14 s and d bosons between the U(5), O(6) and SU(3) limits: the lowest L = 4 level

In the interacting boson model of a nucleus, 14 bosons occupy one s and five d states. With n_d the number of d bosons, d̃_m = (−1)^m d_(−m) and T_k = [d† × d̃] coupled to rank k,
H = −Q·Q + n_d², Q = d†s + s†d̃ − 0.4 (√7/2) T₂,
in units of the quadrupole strength. Bound E, the lowest energy with angular momentum L = 4.

After allowing for any numerical error, bounds are rounded outwards (lower ones down, upper ones up), and gaps come from the printed numbers. In the pair matrices, diagonal elements are rounded down, and the others away from zero.

Q = 0.6 Q′ + 0.4 Q″ mixes generators of O(6) and SU(3), so Q·Q = 0.6 Q′·Q′ + 0.4 Q″·Q″ − 0.42 T₂·T₂. In the labels σ of O(6) and τ of O(5), Q′·Q′ = σ(σ + 4) − τ(τ + 3), while Q″·Q″ = C/2 − 3L(L + 1)/8 with the SU(3) Casimir C = λ² + μ² + λμ + 3λ + 3μ, and T₂·T₂ = [4n_d(n_d + 5) − 4τ(τ + 3) + L(L + 1)]/14. So at L = 4, H = f − 0.6 σ(σ + 4) − 0.2 C, with f = 0.6 n_d + 1.12 n_d² + 0.48 τ(τ + 3) + 3.6, and E is at least the sum of the parts' minima. This L allows τ = 2, 3, 4, 5, 6, … with n_d = τ, τ + 2, …, and f is least at n_d = 2, τ = 2. With σ ≤ 14 and C ≤ 28·31 (at λ = 28, μ = 0), E ≥ 14.08 − 151.2 − 173.6 ≥ −310.72. The first two parts both conserve τ, and together are tridiagonal in n_d, since σ(σ + 4) = 14·18 − P†P with P = d̃·d̃ − s². At τ = 2 the diagonal is (−57.92, −57.68, −38.88, −1.52, 54.4, 128.88, 221.92) and the off-diagonal −0.6·(√2376, √3960, √4368, √3600, √2040, √456), with no eigenvalue below −104.81. Next, τ = 3 has none below −97.33, τ = 4 none below −87.49 and τ = 5 none below −74.96, nor do the remaining τ. So E ≥ −104.81 − 173.6 ≥ −278.41.

H is also a sum over 91 pairs, once one-body terms are shared among 13 partners. On the pair states (s², d²) of spin 0, (sd, d²) of spin 2 and d² of spin 4, the pair Hamiltonian, rounded so that its lowest eigenvalues can only fall, is [−0.7693, −4.4722; −4.4722, 1.3969], [−2.4062, 1.4967; 1.4967, 2.0769] and 1.7969, with lowest eigenvalues ≥ −4.2877, −2.86 and 1.7969. So E ≥ 91·(−4.2877) ≥ −390.19. Fixing ⟨L·L⟩ = 20 gives −256.85. That optimum is no state, since its unrounded moments give Var(n_d) ≈ −38.

Squares of one-body operators can't be negative, so they can be subtracted from H first, as can any multiple of L·L − 20, which vanishes in this sector. The best choice, rounded, is 0.37 (n_d − 6.1)² + 0.42 T₃·T₃ + 0.474 (L·L − 20). The pair matrices become [−0.8164, −4.4722; −4.4722, 7.5833], [−2.3986, 1.4967; 1.4967, 3.5713] and −2.7567, with lowest eigenvalues ≥ −2.7517, −2.7529 and −2.7567. So E ≥ 91·(−2.7567) ≥ −250.86. Unrounded, the bound is −250.49. Reoptimized, it falls to −256.02 without the squares in n_d and −251.07 without T₃·T₃, while any other one kind can be left out to these digits.

The lowest L = 4 states of the three symmetry limits, and diagonalization (508 states), give upper bounds. The relaxations' moments are uncertified.
source | bound on E | ⟨n_d⟩ | ⟨n_d²⟩ | ⟨Q·Q⟩
U(5) vibrator | ≤ −106.71 | 2.00 | 4.00 | 110.72
O(6) γ-soft rotor | ≤ −203.18 | 6.40 | 44.54 | 247.72
SU(3) rotor | ≤ −193.98 | 9.11 | 86.23 | 280.22
diagonalization | ≤ −242.58 | 6.13 | 40.77 | 283.36
with squares (30 ms) | ≥ −250.49 | 6.09 | 37.05 | 287.54
pairs and L·L (20 ms) | ≥ −256.85 | 7.25 | 14.83 | 271.68
So −250.49 ≤ E ≤ −242.58, with the lower bound from the unrounded squares, which aren't printed. Relative to the quadrupole energy 283.36, the gaps are 24% for the separate Casimirs, 13% for the tridiagonal bound, 5.0% for pairs with ⟨L·L⟩ fixed and 2.8% with squares.

Two lower bounds and the upper bound, for even L up to 8:
L | tridiagonal | with squares | E ≤
0 | −290.88 | −259.75 | −252.92
2 | −286.31 | −257.01 | −249.80
4 | −278.41 | −250.49 | −242.58
6 | −266.97 | −239.78 | −231.37
8 | −251.73 | −224.44 | −216.23
E(2) − E(0) lies between −4.09 and 9.95, so these bounds don't order the two.